# Anderson's bound from overlapping clusters, with boundary terms: 6 electrons in 6 orbitals of Zn(NH₃)H₃⁻

Zn(NH₃)H₃⁻, tetrahedral at the metal. Bond lengths in Å: Zn–H6, Zn–H8 1.58. We keep 6 electrons in 6 atom-centred combinations of RHF/def2-SVP orbitals, and freeze the other 38. They are 1 = sp(N), 2 = sp(Zn→H6), 3 = s(H6), 4 = sp(Zn→H8), 5 = s(H8), 6 = sp(Zn). Only the Coulomb integrals (pp|qq) and the larger exchange integrals (pq|pq) are kept, and the mean field of the others is included in h. Off-diagonal elements of h that are smaller than 40 millihartree are dropped.

H = Σ h_pq E_pq + ½ Σ (pq|rs) (E_pq E_rs − δ_qr E_ps), where E_pq = a†_p↑ a_q↑ + a†_p↓ a_q↓. It is defined by these rounded integrals, in units of 5 millihartree, with h_pq = h_qp and (pq|rs) = (qp|rs) = (rs|pq). Any others are zero.
h11 = −390, h22 = −226, h33 = −283, h44 = −226, h55 = −283, h66 = −239, h12 = −12, h14 = −12, h16 = −40, h23 = −58, h24 = −11, h26 = −8, h45 = −58, h46 = −8
(11|11) = 159, (11|22) = 49, (11|33) = 38, (11|44) = 49, (11|55) = 38, (11|66) = 65, (22|22) = 72, (22|33) = 75, (22|44) = 57, (22|55) = 48, (22|66) = 61, (33|33) = 162, (33|44) = 48, (33|55) = 39, (33|66) = 52, (44|44) = 72, (44|55) = 75, (44|66) = 61, (55|55) = 162, (55|66) = 52, (66|66) = 69
(24|24) = 6, (26|26) = 8, (46|46) = 8

Proved bounds are rounded outwards, and the gaps between them come from the printed numbers. Means, estimates and other approximate numbers below are rounded one at a time, so a list of them can miss its exact total in the last digit, and one that shows as zero may just be small. The bounds and gains that are used to compare choices come from unrounded coefficients, so a proof with rounded ones can differ from them. Choices that are combined are tuned again together, so their gains do not simply add.

The aim is to bound the lowest energy E of 6 electrons from below. If H is a sum of terms H_c on small clusters, and each has the lowest level e_c, then every H_c − e_c is a sum of squares, and E ≥ Σ e_c. Let z1 = E_11 − 1 be the excess of electrons in orbital 1, S1 its spin, T12 = E_12 + E_21 a hop and P12 = (E_12² + E_21²)/2 a pair hop, and so on.

## A trial state

For an upper bound use a Gutzwiller state ψ. Start from the determinant with these molecular orbitals, given as unnormalized combinations of orbitals 1 to 6:
two electrons in each of (50, 2, −1, 2, −1, 12), (−1, 30, 50, 1, −1, 1) and (−1, 1, −1, 30, 50, 1)
Expand it in occupations of the original orbitals, and multiply each term by g_p for every doubly occupied p, with g = (0.75, 1, 0.7, 1, 0.7, 1).
Summing exactly over its determinants gives ⟨z⟩ ≈ (0.81, −0.27, 0.27, −0.27, 0.27, −0.82) and E ≤ −1189.68.

## Making H short-ranged

Choose a few clusters so that every hop and exchange integral lies in one, preferring those whose couplings are strong and share an orbital: A = {1, 2, 6}, B = {1, 4, 6}, C = {2, 3, 4} and D = {2, 4, 5}. We allow at most four clusters of three orbitals, and stop sooner if an extra one would add little in that respect.
In terms of the z, H has the constant −851, the linear terms −71.5 z1 + 93 z2 + 50 z3 + 93 z4 + 50 z5 + 78.5 z6, and the repulsion ½ Σ J_pq z_p z_q, with J_pq = (pp|qq) − ½ (pq|pq) for p ≠ q and J_pp = (pp|pp). An exchange integral also contributes (pq|pq)(P_pq − 2 S_p·S_q). The repulsion reaches beyond the clusters, so split it into a part that fits inside them and a long-ranged part W(z) that is a sum of squares when the charges add up to zero. The more is kept inside, the less is lost with W. Tuned numerically for clusters that share each term equally, and rounded, the part inside is
57.8 z1² + 0.1 z2² + 58.3 z3² + 0.1 z4² + 58.3 z5² + 3.5 z6² − 6.3 z1 z2 − 6.3 z1 z4 + 18.4 z1 z6 + 18.1 z2 z3 − 12.2 z2 z4 − 3.1 z2 z5 − 6.1 z2 z6 − 3.1 z3 z4 + 18.1 z4 z5 − 6.1 z4 z6
Exact elimination shows that the rest, W, is nonnegative for charges that add up to zero. So W(z − m) ≥ 0 for m = (0.8, −0.3, 0.3, −0.3, 0.3, −0.8), which is near ⟨z⟩ and has the same sum as z. Dropping that square leaves W(z) − W(z − m), which has at most a constant and terms that are linear in z. Since Σ z = 0, we can also take a tuned chemical potential μ = 79.5 from every linear term and put it in the constant, which matters because the number of electrons in a cluster is not fixed. Then
H ≥ −852.504 − 163.94 z1 − 1.74 z2 − 47.78 z3 − 1.74 z4 − 47.78 z5 − 19.98 z6 + 57.8 z1² + 0.1 z2² + 58.3 z3² + 0.1 z4² + 58.3 z5² + 3.5 z6² − 6.3 z1 z2 − 6.3 z1 z4 + 18.4 z1 z6 + 18.1 z2 z3 − 12.2 z2 z4 − 3.1 z2 z5 − 6.1 z2 z6 − 3.1 z3 z4 + 18.1 z4 z5 − 6.1 z4 z6 − 12 T12 − 12 T14 − 40 T16 − 58 T23 − 11 T24 − 12 S2·S4 + 6 P24 − 8 T26 − 16 S2·S6 + 8 P26 − 58 T45 − 8 T46 − 16 S4·S6 + 8 P46

## Equal shares

Divide each term about equally among the clusters that contain it:
HA = −82 z1 − 0.6 z2 − 10 z6 + 28.9 z1² + 1.8 z6² − 6.3 z1 z2 − 12 T12 + 9.2 z1 z6 − 20 T16 − 6.1 z2 z6 − 8 T26 − 16 S2·S6 + 8 P26
HB = −81.94 z1 − 0.6 z4 − 9.98 z6 + 28.9 z1² + 1.7 z6² − 6.3 z1 z4 − 12 T14 + 9.2 z1 z6 − 20 T16 − 6.1 z4 z6 − 8 T46 − 16 S4·S6 + 8 P46
HC = −0.6 z2 − 47.78 z3 − 0.6 z4 + 58.3 z3² + 18.1 z2 z3 − 58 T23 − 6.1 z2 z4 − 5.5 T24 − 6 S2·S4 + 3 P24 − 3.1 z3 z4
HD = −0.54 z2 − 0.54 z4 − 47.78 z5 + 0.1 z2² + 0.1 z4² + 58.3 z5² − 6.1 z2 z4 − 5.5 T24 − 6 S2·S4 + 3 P24 − 3.1 z2 z5 + 18.1 z4 z5 − 58 T45

| cluster | lowest level, rounded down, with its three best numbers of electrons |
| --- | --- |
| A | −68.38 with 2 (singlet); −68.42 with 4 (singlet); −68.39 with 5 (doublet) |
| B | −68.43 with 2 (singlet); −68.47 with 4 (singlet); −68.35 with 5 (doublet) |
| C | −104.8 with 2 (singlet); −104.74 with 3 (doublet); −104.77 with 4 (singlet) |
| D | −104.73 with 2 (singlet); −104.71 with 3 (doublet); −104.58 with 4 (singlet) |

So E ≥ −852.504 − 68.42 − 68.47 − 104.8 − 104.73 = −1198.924.

## Where the clusters disagree

The bound can be low because we dropped a square, or because the separate ground states of the clusters fail to fit together into one state of all the electrons. To fit, they must at least agree about the orbitals that they share. We compare seven types of operator on those orbitals: charges, squared charges, products of charges, hops, spin couplings, pair hops and hops times charges, by which we mean (z_p + z_q) T_pq. Here are the means in those ground states, for up to three operators of each type, on which they differ most.

| operator | in each cluster | in ψ |
| --- | --- | --- |
| z2 | 0.79 in A, −0.30 in C, −1.00 in D | −0.27 |
| z4 | 0.79 in B, −1.00 in C, −0.30 in D | −0.27 |
| z2² | 0.92 in A, 0.48 in C, 1.00 in D | 0.46 |
| z4² | 0.92 in B, 1.00 in C, 0.48 in D | 0.46 |

Adding x times an operator to one cluster and taking it from another leaves the sum unchanged. To first order it raises the bound by x times the difference of the means, so it should be added where its mean is larger. But that holds only until another level of a cluster becomes its lowest, which can be almost at once, as tuning μ tends to leave two levels nearly tied. So the means are only a guide. Even operators that aren't in H can be moved.

Here is the bound when some types of operator may be moved in the best way, with μ and the split of the repulsion tuned again each time (computed, not proved). With exactly equal shares it is about −1198.63, and all the types together would give about −1194.65. To find which of them matter, add them one at a time, best first. Stop at four, or once all the rest would gain less than 1 millihartree or 8% of the remaining gap to the upper bound. Besides rounding, two things can make a proof fall short of these bounds: its tuning favours small coefficients, and leaves W a safety margin.

Alone: charges, −1195.76; squared charges, −1196.72; products of charges, −1198.63; hops, −1198.63; spin couplings, −1198.63; pair hops, −1198.63; hops times charges, −1198.63. Take the charges.

Adding next: squared charges, −1194.65; products of charges, −1195.76; hops, −1195.76; spin couplings, −1195.76; pair hops, −1195.76; hops times charges, −1195.76. Take the squared charges.

## A second bound

Tuned again for that choice, and rounded, the part inside is
73.7 z1² − 25.4 z2² + 36 z3² − 25.4 z4² + 36 z5² + 14.7 z6² − 6.3 z1 z2 − 6.3 z1 z4 + 39.5 z1 z6 − 31.3 z2 z3 − 21.7 z2 z4 − 9.4 z2 z5 − 12.3 z2 z6 − 9.4 z3 z4 − 31.3 z4 z5 − 12.3 z4 z6
Exact elimination shows that the new W is also nonnegative for charges that add up to zero. With the same m, and μ = 73.3,
H ≥ −851.073 − 166.3 z1 − 1.94 z2 − 44.91 z3 − 1.94 z4 − 44.91 z5 − 16.46 z6 + 73.7 z1² − 25.4 z2² + 36 z3² − 25.4 z4² + 36 z5² + 14.7 z6² − 6.3 z1 z2 − 6.3 z1 z4 + 39.5 z1 z6 − 31.3 z2 z3 − 21.7 z2 z4 − 9.4 z2 z5 − 12.3 z2 z6 − 9.4 z3 z4 − 31.3 z4 z5 − 12.3 z4 z6 − 12 T12 − 12 T14 − 40 T16 − 58 T23 − 11 T24 − 12 S2·S4 + 6 P24 − 8 T26 − 16 S2·S6 + 8 P26 − 58 T45 − 8 T46 − 16 S4·S6 + 8 P46

Letting the charges and squared charges move, and rounding, gives
HA = −83.2 z1 − 6.3 z2 − 8.2 z6 + 36.9 z1² + 0.8 z2² + 7.3 z6² − 6.3 z1 z2 − 12 T12 + 19.8 z1 z6 − 20 T16 − 12.3 z2 z6 − 8 T26 − 16 S2·S6 + 8 P26
HB = −83.1 z1 − 6.3 z4 − 8.26 z6 + 36.8 z1² + 0.8 z4² + 7.4 z6² − 6.3 z1 z4 − 12 T14 + 19.7 z1 z6 − 20 T16 − 12.3 z4 z6 − 8 T46 − 16 S4·S6 + 8 P46
HC = 4.4 z2 − 44.91 z3 − 0.1 z4 − 26.3 z2² + 36 z3² + 0.2 z4² − 31.3 z2 z3 − 58 T23 − 10.8 z2 z4 − 5.5 T24 − 6 S2·S4 + 3 P24 − 9.4 z3 z4
HD = −0.04 z2 + 4.46 z4 − 44.91 z5 + 0.1 z2² − 26.4 z4² + 36 z5² − 10.9 z2 z4 − 5.5 T24 − 6 S2·S4 + 3 P24 − 9.4 z2 z5 − 31.3 z4 z5 − 58 T45

| cluster | lowest level, rounded down, with its three best numbers of electrons |
| --- | --- |
| A | −66.79 with 2 (singlet); −66.83 with 3 (doublet); −66.8 with 4 (singlet) |
| B | −66.62 with 3 (doublet); −66.6 with 4 (singlet); −66.68 with 5 (doublet) |
| C | −105.02 with 2 (singlet); −105.12 with 3 (doublet); −105.15 with 4 (singlet) |
| D | −105.28 with 2 (singlet); −105.19 with 3 (doublet); −105.22 with 4 (singlet) |

So E ≥ −851.073 − 66.83 − 66.68 − 105.15 − 105.28 = −1195.013.

The lower bound is at most 5.34 below the upper bound. Evaluating each nonnegative part in ψ shows where that slack lies.

| part | slack |
| --- | --- |
| the dropped square W(z − m) | 0.38 |
| cluster A, above its lowest level | 1.92 |
| cluster B, above its lowest level | 1.98 |
| cluster C, above its lowest level | 0.52 |
| cluster D, above its lowest level | 0.52 |
| rounding of the total and of the rows above | 0.02 |

## Result

So, rounding outwards, −1195.02 ≤ E ≤ −1189.68 is proved for this Hamiltonian. The window is 5.34 wide (about 27 millihartree). Diagonalizing in floating point gives E ≈ −1189.94, which isn't part of the proof.

# The same method for 6 electrons in 5 orbitals of the molecule C=NCC=O

The molecule C₃H₅NO (SMILES C=NCC=O, with its heavy atoms numbered from the left). Bond lengths in Å: C1–N 1.25; N–C3 1.43. We keep 6 electrons in 5 atom-centred combinations of RHF/6-31G orbitals, and freeze the other 32. They are 1 = sp(N→C3), 2 = sp(C3→N), 3 = sp(N), 4 = p(C1), 5 = p(N). Only the Coulomb integrals (pp|qq) and the larger exchange integrals (pq|pq) are kept, and the mean field of the others is included in h. Off-diagonal elements of h that are smaller than 30 millihartree are dropped.

H = Σ h_pq E_pq + ½ Σ (pq|rs) (E_pq E_rs − δ_qr E_ps), where E_pq = a†_p↑ a_q↑ + a†_p↓ a_q↓. It is defined by these rounded integrals, in units of 10 millihartree, with h_pq = h_qp and (pq|rs) = (qp|rs) = (rs|pq). Any others are zero.
h11 = −352, h22 = −237, h33 = −325, h44 = −198, h55 = −321, h12 = −49, h13 = −9, h23 = −10, h45 = −17
(11|11) = 95, (11|22) = 52, (11|33) = 65, (11|44) = 34, (11|55) = 72, (22|22) = 78, (22|33) = 37, (22|44) = 24, (22|55) = 40, (33|33) = 75, (33|44) = 32, (33|55) = 64, (44|44) = 60, (44|55) = 35, (55|55) = 74
(13|13) = 5, (15|15) = 7, (35|35) = 7

The aim is to bound the lowest energy E of 6 electrons from below.

## A trial state

For an upper bound use a Gutzwiller state ψ. Start from the determinant with these molecular orbitals, given as unnormalized combinations of orbitals 1 to 5:
two electrons in each of (50, 37, 0, 0, 0), (0, 1, 50, 0, 0) and (0, 0, 0, 22, 25)
Expand it in occupations of the original orbitals, and multiply each term by g_p for every doubly occupied p, with g = (0.7, 1, 0.7, 0.65, 0.65).
Summing exactly over its determinants gives ⟨z⟩ ≈ (0.10, −0.10, 1.00, −0.08, 0.08) and E ≤ −1150.61.

## Making H short-ranged

Choose a few clusters so that every hop and exchange integral lies in one, preferring those whose couplings are strong and share an orbital: A = {1, 2, 3}, B = {1, 2, 5}, C = {1, 3, 5} and D = {1, 4, 5}. We allow at most four clusters of three orbitals, and stop sooner if an extra one would add little in that respect.
In terms of the z, H has the constant −987.5, the linear terms −87.5 z1 − 45 z2 − 95.5 z3 − 43 z4 − 80 z5, and the repulsion ½ Σ J_pq z_p z_q, with J_pq = (pp|qq) − ½ (pq|pq) for p ≠ q and J_pp = (pp|pp). An exchange integral also contributes (pq|pq)(P_pq − 2 S_p·S_q). The repulsion reaches beyond the clusters, so split it into a part that fits inside them and a long-ranged part W(z) that is a sum of squares when the charges add up to zero. Tuned numerically for clusters that share each term equally, and rounded, the part inside is
1.7 z1² + 14.2 z2² + 11.8 z3² + 22.4 z4² + 2 z5² − 18.5 z1 z2 − 5.6 z1 z3 − 10.6 z1 z4 − 3.3 z1 z5 − 10.3 z2 z3 − 11.2 z2 z5 + 1.2 z3 z5 − 7.5 z4 z5
Exact elimination shows that the rest, W, is nonnegative for charges that add up to zero. So W(z − m) ≥ 0 for m = (0.1, −0.1, 1, −0.1, 0.1), which is near ⟨z⟩ and has the same sum as z. Dropping that square leaves W(z) − W(z − m), which has at most a constant and terms that are linear in z. Since Σ z = 1, we can also take a tuned chemical potential μ = −11.6 from every linear term and put it in the constant, which matters because the number of electrons in a cluster is not fixed. Then
H ≥ −1029.612 − 2.97 z1 + 18.71 z2 − 27.69 z3 + 5.39 z4 − 4.29 z5 + 1.7 z1² + 14.2 z2² + 11.8 z3² + 22.4 z4² + 2 z5² − 18.5 z1 z2 − 5.6 z1 z3 − 10.6 z1 z4 − 3.3 z1 z5 − 10.3 z2 z3 − 11.2 z2 z5 + 1.2 z3 z5 − 7.5 z4 z5 − 49 T12 − 9 T13 − 10 S1·S3 + 5 P13 − 14 S1·S5 + 7 P15 − 10 T23 − 14 S3·S5 + 7 P35 − 17 T45

## Equal shares

Divide each term about equally among the clusters that contain it:
HA = −0.7 z1 + 9.4 z2 − 13.8 z3 + 0.4 z1² + 7.1 z2² + 5.9 z3² − 9.3 z1 z2 − 24.5 T12 − 2.8 z1 z3 − 4.5 T13 − 5 S1·S3 + 2.5 P13 − 10.3 z2 z3 − 10 T23
HB = −0.7 z1 + 9.31 z2 − 1.4 z5 + 0.4 z1² + 7.1 z2² + 0.7 z5² − 9.2 z1 z2 − 24.5 T12 − 1.1 z1 z5 − 4.7 S1·S5 + 2.3 P15 − 11.2 z2 z5
HC = −0.7 z1 − 13.89 z3 − 1.4 z5 + 0.4 z1² + 5.9 z3² + 0.7 z5² − 2.8 z1 z3 − 4.5 T13 − 5 S1·S3 + 2.5 P13 − 1.1 z1 z5 − 4.7 S1·S5 + 2.3 P15 + 1.2 z3 z5 − 14 S3·S5 + 7 P35
HD = −0.87 z1 + 5.39 z4 − 1.49 z5 + 0.5 z1² + 22.4 z4² + 0.6 z5² − 10.6 z1 z4 − 1.1 z1 z5 − 4.6 S1·S5 + 2.4 P15 − 7.5 z4 z5 − 17 T45

| cluster | lowest level, rounded down, with its three best numbers of electrons |
| --- | --- |
| A | −40.12 with 2 (singlet); −47.69 with 3 (doublet); −50.26 with 4 (singlet) |
| B | −42.18 with 2 (singlet); −42.13 with 3 (doublet); −42.08 with 4 (singlet) |
| C | −11.73 with 4 (triplet); −11.09 with 5 (doublet); −11.69 with 6 (singlet) |
| D | −22.22 with 2 (singlet); −22.4 with 3 (doublet); −22.44 with 4 (singlet) |

So E ≥ −1029.612 − 50.26 − 42.18 − 11.73 − 22.44 = −1156.222.

## Where the clusters disagree

The bound can be low because we dropped a square, or because the separate ground states of the clusters fail to fit together into one state of all the electrons. Here are the means in those ground states, for up to three operators of each type, on which they differ most.

| operator | in each cluster | in ψ |
| --- | --- | --- |
| z1 | 0.09 in A, 0.28 in B, 0.24 in C, 1.00 in D | 0.10 |
| z2 | −0.06 in A, −0.28 in B | −0.10 |
| z5 | −1.00 in B, 0.00 in C, −0.03 in D | 0.08 |
| z1² | 0.42 in A, 0.48 in B, 0.24 in C, 1.00 in D | 0.42 |
| z3² | 0.97 in A, 0.76 in C | 1.00 |
| z5² | 1.00 in B, 0.00 in C, 0.30 in D | 0.30 |
| z1 z2 | −0.41 in A, −0.47 in B | −0.42 |
| T12 | 1.94 in A, 1.89 in B | 1.96 |
| S1·S2 | −0.42 in A, −0.39 in B | −0.44 |
| (z1 + z2) T12 | 0.03 in A, 0.00 in B | 0.00 |
| z1 z3 | 0.07 in A, 0.00 in C | 0.10 |
| T13 | −0.32 in A, 0.86 in C | −0.06 |
| (z1 + z3) T13 | −0.19 in A, 0.86 in C | −0.03 |
| z1 z5 | −0.28 in B, 0.00 in C, −0.03 in D | 0.01 |
| S1·S5 | 0.00 in B, 0.19 in C, 0.00 in D | 0.00 |
| P15 | −0.04 in B, 0.00 in C, −0.01 in D | 0.00 |

Here is the bound when some types of operator may be moved in the best way, with μ and the split of the repulsion tuned again each time (computed, not proved). With exactly equal shares it is about −1156.02, and all the types together would give about −1151.21.

Alone: charges, −1154.29; squared charges, −1155.29; products of charges, −1155.72; hops, −1153.34; spin couplings, −1155.41; pair hops, −1156.02; hops times charges, −1154.03. Take the hops.

Adding next: charges, −1152.55; squared charges, −1152.98; products of charges, −1152.58; spin couplings, −1153.15; pair hops, −1153.27; hops times charges, −1153.24. Take the charges.

Adding next: squared charges, −1152.23; products of charges, −1152.42; spin couplings, −1151.90; pair hops, −1152.31; hops times charges, −1152.53. Take the spin couplings.

Adding next: squared charges, −1151.62; products of charges, −1151.82; pair hops, −1151.43; hops times charges, −1151.89. Take the pair hops.

## A second bound

Tuned again for that choice, and rounded, the part inside is
0.8 z1² + 9.4 z2² + 12.4 z3² + 22.4 z4² + 1.9 z5² − 24.2 z1 z2 − 1.2 z1 z3 − 7 z1 z4 − 9.7 z2 z3 − 11.5 z2 z5 + z3 z5 − 7.7 z4 z5
Exact elimination shows that the new W is also nonnegative for charges that add up to zero. With the same m, and μ = 0,
H ≥ −1017.051 − 19.33 z1 + 6.15 z2 − 40.85 z3 − 6.55 z4 − 16.05 z5 + 0.8 z1² + 9.4 z2² + 12.4 z3² + 22.4 z4² + 1.9 z5² − 24.2 z1 z2 − 1.2 z1 z3 − 7 z1 z4 − 9.7 z2 z3 − 11.5 z2 z5 + z3 z5 − 7.7 z4 z5 − 49 T12 − 9 T13 − 10 S1·S3 + 5 P13 − 14 S1·S5 + 7 P15 − 10 T23 − 14 S3·S5 + 7 P35 − 17 T45

Letting the hops, charges, spin couplings and pair hops move, and rounding, gives
HA = −7.2 z1 + 6.6 z2 − 20.6 z3 + 0.2 z1² + 4.7 z2² + 6.2 z3² − 12.1 z1 z2 − 17.5 T12 − 7.2 S1·S2 − 0.6 z1 z3 − 9.7 T13 − 5 S1·S3 + 0.9 P13 − 9.7 z2 z3 − 10 T23
HB = −12 z1 − 0.45 z2 − 1.4 z5 + 0.2 z1² + 4.7 z2² + 0.6 z5² − 12.1 z1 z2 − 31.5 T12 + 7.2 S1·S2 − 9.6 S1·S5 + 3.9 P15 − 11.5 z2 z5
HC = 0.4 z1 − 20.25 z3 − 1.6 z5 + 0.2 z1² + 6.2 z3² + 0.6 z5² − 0.6 z1 z3 + 0.7 T13 − 5 S1·S3 + 4.1 P13 + 0.7 P15 + z3 z5 − 14 S3·S5 + 7 P35
HD = −0.53 z1 − 6.55 z4 − 13.05 z5 + 0.2 z1² + 22.4 z4² + 0.7 z5² − 7 z1 z4 − 4.4 S1·S5 + 2.4 P15 − 7.7 z4 z5 − 17 T45

| cluster | lowest level, rounded down, with its three best numbers of electrons |
| --- | --- |
| A | −37.55 with 2 (singlet); −39.07 with 3 (doublet); −39.01 with 4 (singlet) |
| B | −59.16 with 2 (singlet); −59.07 with 3 (doublet); −59.05 with 4 (singlet) |
| C | −14.14 with 2 (singlet); −14.15 with 3 (doublet); −14.13 with 4 (singlet) |
| D | −22.25 with 2 (singlet); −22.27 with 3 (doublet); −22.29 with 4 (singlet) |

So E ≥ −1017.051 − 39.07 − 59.16 − 14.15 − 22.29 = −1151.721.

The lower bound is at most 1.12 below the upper bound.

| part | slack |
| --- | --- |
| the dropped square W(z − m) | 0.05 |
| cluster A, above its lowest level | 0.11 |
| cluster B, above its lowest level | 0.46 |
| cluster C, above its lowest level | 0.28 |
| cluster D, above its lowest level | 0.21 |
| rounding of the total and of the rows above | 0.01 |

## Result

So, rounding outwards, −1151.73 ≤ E ≤ −1150.61 is proved for this Hamiltonian. The window is 1.12 wide (about 11 millihartree). Diagonalizing in floating point gives E ≈ −1151.12, which isn't part of the proof.